Frustrated O(6) quantum rotors on the triangular lattice

Each site of the infinite triangular lattice has a unit vector n with 6 components, whose squared angular momentum L² has levels l(l + 4). A site has 6 neighbours.
H = ½ Σ L_i² + 4 Σ_⟨ij⟩ n_i·n_j.
Bound the ground-state energy per site, e.

Bounds are rounded outwards (lower ones down, upper ones up). Gaps come from the printed bounds.

Write the coupling as −12n·γn, where the matrix γ has −1/6 on bonds. Since (Σ n)² ≥ 0 on each triangle, −1 ≤ γ ≤ 1/2, and dropping L² gives e ≥ −6. Next give each bond the share |γ_ij| of its ends' kinetic energy. Its ground state is rotation invariant, and there it is |γ_ij| times the pendulum L² − 24 cos θ, with cos θ = −n_i·n_j, which is tridiagonal on the zonal harmonics C_l, since cos θ C_l = ((l + 4)C_(l+1) + l C_(l−1))/(2l + 4). Its off-diagonal entries are negative, so putting any positive numbers in place of the C_l bounds it by the least ratio of a row's value to its C_l. Successive ratios C_l/C_(l−1) = 0.444, 0.332, 0.255, 0.204, 0.214, 1, 1, … give at least −10.67. The shares add up to ½ per site, so e ≥ −5.335.

Completing a square gives L_i² ≥ div F_i − F_i² for any tangent field F_i. For a matrix B = b(γ), let F_i be the part of (Bn)_i tangent to the sphere, and s = n_i·(Bn)_i. Then L_i² ≥ 5(B_ii − s) + s² − (Bn)_i², and s² − 5s ≥ −25/4. What is left of H is a quadratic form in unit vectors, which its extreme eigenvalue bounds, so
e ≥ (5/2) tr b − 25/8 − ½ max(b² + 24γ),
with the trace taken per site and the maximum over −1 ≤ γ ≤ 1/2. Closed walks give tr γ² = 6/6² = 1/6, tr γ³ = −12/6³ = −1/18, tr γ⁴ = 90/6⁴, tr γ⁵ = −360/6⁵ and tr γ⁶ = 2040/6⁶, while tr γ = 0.
b = 3.38 − 2.92γ has tr b = 3.38 and b² + 24γ = 11.4244 + 4.2608γ + 8.5264γ² ≤ 15.69, so e ≥ −2.520.
b = 3.67 − 3.63γ − 1.59γ² has tr b = 3.405 and b² + 24γ = 13.4689 − 2.6442γ + 1.5063γ² + 11.5434γ³ + 2.5281γ⁴ ≤ 14.125, so e ≥ −1.675.
b = 3.68 − 3.39γ − 2.25γ² − 1.31γ³ has tr b ≈ 3.37778 and b² + 24γ = 13.5424 − 0.9504γ − 5.0679γ² + 5.6134γ³ + 13.9443γ⁴ + 5.895γ⁵ + 1.7161γ⁶ ≤ 13.585, so e ≥ −1.474.
The spherical model's b = √(12.28 − 24γ) has tr b ≥ 3.2073 by Gauss quadrature, so e ≥ −1.247.

From above, independent rotors with |ψ|² = exp(κ cos θ), about axes that sum to zero on each triangle, have ⟨cos θ⟩ = m(κ) = I₃(κ)/I₂(κ) and energy (5/8)κm − 6m². At κ = 3.8, m = 0.5031 and e ≤ −0.323. Let |ψ|² be the distribution of the directions of Gaussian vectors, each component with covariance R = (12 + 1.2 − 24γ)^(−1/2). Their correlation ρ ≤ −0.14972 across bonds gives ⟨n_i·n_j⟩ = (75π/256)ρ ₂F₁(½, ½; 4; ρ²) ≤ −0.13799. The kinetic energy is ⅛ of the Fisher information under rotations, which forgetting the lengths can't raise. So it is at most (15/4)(R_ii (R⁻¹)_ii − 1) ≤ 0.70642, and e ≤ 0.70642 − 12 × 0.13799 ≤ −0.949.

The table collects the lower bounds, by the degree of b. Gaps to −0.949 are relative to the best trial state's |e|, 0.949.
method | e ≥ | gap | seconds
single bonds | −5.335 | 462% | –
degree 1 | −2.520 | 166% | 0.006
degree 2 | −1.675 | 77% | 0.01
degree 3 | −1.474 | 55% | 0.01
degree 5 | −1.315 | 39% | 0.03
degree 8 | −1.264 | 33% | 0.1
square root | −1.247 | 31% | 0.08
So −1.247 ≤ e ≤ −0.949. Second-order perturbation theory gives −(3 × 16)/30 ≈ −1.600, below the proved floor.

With the coupling scaled, and the better lower bound's gap relative to the size of the upper bound:
factor | e ≥ (bonds) | e ≥ (square root) | e ≤ | state | gap
1/8 | −0.1462 | −0.0279 | −0.0199 | Gaussian | 40%
1/4 | −0.5460 | −0.1041 | −0.0757 | Gaussian | 38%
1/2 | −1.830 | −0.372 | −0.275 | Gaussian | 35%
2 | −13.77 | −4.00 | −2.89 | Gaussian | 38%
4 | −32.73 | −11.39 | −9.54 | product | 19%
16 | −159.48 | −67.65 | −64.19 | product | 5.4%